Completing the square for a sextic single well

(a) A particle on the line has H = −d²/dx² + V with V = x⁶/4 + 4x⁴ + x³/2 (ħ²/2m = 1). E₀ is its lowest energy. Bound E₀ from below by factorizing H, and from above by a trial state.
(b) As in (a), with V = x⁶/4 + 4x⁴ + 4x³.
(c) As in (a), with V = x⁶/4 + 4x⁴ + 9x³.

Bounds are rounded outwards (lower ones down, upper ones up). Gaps, and the percentages by which bounds miss, come from the rounded numbers as printed.

(a) For real W(x), integrating ‖ψ′ + Wψ‖² by parts gives H = A†A + U, with A = d/dx + W and U = V + W′ − W². As A†A ≥ 0, E₀ ≥ inf U, and a number lies under U if the difference can be written with no negative term.

With W = ax, U = x⁶/4 + 4x⁴ + x³/2 − a²x² + a, and inf U is largest near a = 1.51. For W = 7x/4,
  W′ = 7/4 and W² = 49x²/16
  U = x⁶/4 + 4x⁴ + x³/2 − 49x²/16 + 7/4
  U − 2887/2916 = x⁶/4 + 4x⁴ + x³/2 − 49x²/16 + 554/729 = (x + 2/3)²[(1/4)x²(x − 2/3)² + (277/72)(x − 2/3)² + 3x²/8] + 61x²/432 ≥ 0
so E₀ ≥ 2887/2916 > 0.99.

With W = bx³ + ax, U = (1/4 − b²)x⁶ + (4 − 2ab)x⁴ + x³/2 + (3b − a²)x² + a, and inf U is largest near a = 1.58 and b = 0.500. For W = x³/2 + 3x/2,
  W′ = 3x²/2 + 3/2 and W² = x⁶/4 + 3x⁴/2 + 9x²/4
  U = 5x⁴/2 + x³/2 − 3x²/4 + 3/2
  U − 11/8 = 5x⁴/2 + x³/2 − 3x²/4 + 1/8 = (x + 1/2)²[2(x − 1/2)² + x²/2] + x²/8 ≥ 0
so E₀ ≥ 11/8 > 1.37.

Upper bound. The mean energy of any trial state is at least E₀. Take ψ = φ = e^(−5x²/4), so that ψ′/φ = −5x/2. Averaging over the normalized φ², x is Gaussian with mean 0 and variance 1/5, so ⟨x²⟩ = 1/5, ⟨x³⟩ = 0, ⟨x⁴⟩ = 3/25 and ⟨x⁶⟩ = 3/25. Then
  kinetic = ⟨25x²/4⟩ = 5/4
  potential = ⟨x⁶/4 + 4x⁴ + x³/2⟩ = 3/100 + 12/25 = 51/100
and E₀ ≤ 5/4 + 51/100 = 44/25 = 1.76.

So 1.37 ≤ E₀ ≤ 1.76, a gap of 23% of the zero-point energy (1.71). Numerically (uncertified) E₀ ≈ 1.710. On the same scale the lower bounds 0.99 and 1.37 miss it by 42% and 20%, and the upper by 2.9%. In the numerical state, and for the last W, ⟨A†A⟩ makes up 15% of E₀ − 11/8 and ⟨U − 11/8⟩ the other 85%.

(b) With W = ax, U = x⁶/4 + 4x⁴ + 4x³ − a²x² + a, and inf U is largest near a = 0.785. For W = x/2,
  W′ = 1/2 and W² = x²/4
  U = x⁶/4 + 4x⁴ + 4x³ − x²/4 + 1/2
  U + 1/8 = x⁶/4 + 4x⁴ + 4x³ − x²/4 + 5/8 = (x + 3/4)²[(1/4)x²(x − 3/4)² + (137/32)(x − 155/548)² + 38721/70144] + (1/1024)(x + 21/2)² + 29/2048 ≥ 0
so E₀ ≥ −1/8 > −0.13.

With W = kx³ + bx + a, U = (1/4 − k²)x⁶ + (4 − 2bk)x⁴ + (4 − 2ak)x³ + (3k − b²)x² − 2abx + b − a², and inf U is largest near a = 0.340, b = 1.25 and k = 0.500. For W = x³/2 + 7x/6 + 1/3,
  W′ = 3x²/2 + 7/6 and W² = x⁶/4 + 7x⁴/6 + x³/3 + 49x²/36 + 7x/9 + 1/9
  U = 17x⁴/6 + 11x³/3 + 5x²/36 − 7x/9 + 19/18
  U − 14/15 = 17x⁴/6 + 11x³/3 + 5x²/36 − 7x/9 + 11/90 = (17/6)(x² + 11x/17 − 1/5)² + (1/18)(x − 2/5)² + 31x²/1020 ≥ 0
so E₀ ≥ 14/15 > 0.93.

Upper bound. Take ψ = φ = e^(−(x + 1/4)²), so that ψ′/φ = −2x − 1/2. Averaging over the normalized φ², x is Gaussian with mean −1/4 and variance 1/4, so ⟨x⟩ = −1/4, ⟨x²⟩ = 5/16, ⟨x³⟩ = −13/64, ⟨x⁴⟩ = 73/256 and ⟨x⁶⟩ = 1741/4096. Then
  kinetic = ⟨4x² + 2x + 1/4⟩ = 5/4 − 1/2 + 1/4 = 1
  potential = ⟨x⁶/4 + 4x⁴ + 4x³⟩ = 1741/16384 + 73/64 − 13/16 = 7117/16384
and E₀ ≤ 1 + 7117/16384 = 23501/16384 < 1.44.

So 0.93 ≤ E₀ ≤ 1.44, a gap of 29% of the zero-point energy (1.73). Numerically (uncertified) E₀ ≈ 1.351. On the same scale the lower bounds −0.13 and 0.93 miss it by 86% and 24%, and the upper by 5.1%. In the numerical state, and for the last W, ⟨A†A⟩ makes up 18% of E₀ − 14/15 and ⟨U − 14/15⟩ the other 82%.

(c) With W = ax³, U = (1/4 − a²)x⁶ + 4x⁴ + 9x³ + 3ax², and inf U is largest near a = 0.341. For W = x³/2,
  W′ = 3x²/2 and W² = x⁶/4
  U = 4x⁴ + 9x³ + 3x²/2
  U + 55/8 = 4x⁴ + 9x³ + 3x²/2 + 55/8 = 4(x² + 9x/8 − 2/3)² + (85/48)(x + 144/85)² + 91/6120 ≥ 0
so E₀ ≥ −55/8 > −6.88.

With W = kx² + bx + a, U = x⁶/4 + (4 − k²)x⁴ + (9 − 2bk)x³ − (2ak + b²)x² + (2k − 2ab)x + b − a², and inf U is largest near a = 1.16, b = −2.01 and k = −2.25. For W = −9x²/4 − 39x/20 + 6/5,
  W′ = −9x/2 − 39/20 and W² = 81x⁴/16 + 351x³/40 − 639x²/400 − 117x/25 + 36/25
  U = x⁶/4 − 17x⁴/16 + 9x³/40 + 639x²/400 + 9x/50 − 339/100
  U + 55/16 = (x + 3/2)²[(1/4)x²(x − 3/2)² + (1/16)(x + 3/10)² + 17/1600] + (1/16)(x + 3/8)² + 11/5120 ≥ 0
so E₀ ≥ −55/16 > −3.44.

Upper bound. Take ψ = φ = e^(−2(x + 5/4)²), so that ψ′/φ = −4x − 5. Averaging over the normalized φ², x is Gaussian with mean −5/4 and variance 1/8, so ⟨x⟩ = −5/4, ⟨x²⟩ = 27/16, ⟨x³⟩ = −155/64, ⟨x⁴⟩ = 937/256 and ⟨x⁶⟩ = 38995/4096. Then
  kinetic = ⟨16x² + 40x + 25⟩ = 27 − 50 + 25 = 2
  potential = ⟨x⁶/4 + 4x⁴ + 9x³⟩ = 38995/16384 + 937/64 − 1395/64 = −78253/16384
and E₀ ≤ 2 − 78253/16384 < −2.77.

So −3.44 ≤ E₀ ≤ −2.77, a gap of 15% of the zero-point energy (4.42). Numerically (uncertified) E₀ ≈ −3.038. On the same scale the lower bounds −6.88 and −3.44 miss it by 87% and 9.1%, and the upper by 6.1%. In the numerical state, and for the last W, ⟨A†A⟩ makes up 10% of E₀ + 55/16 and ⟨U + 55/16⟩ the other 90%.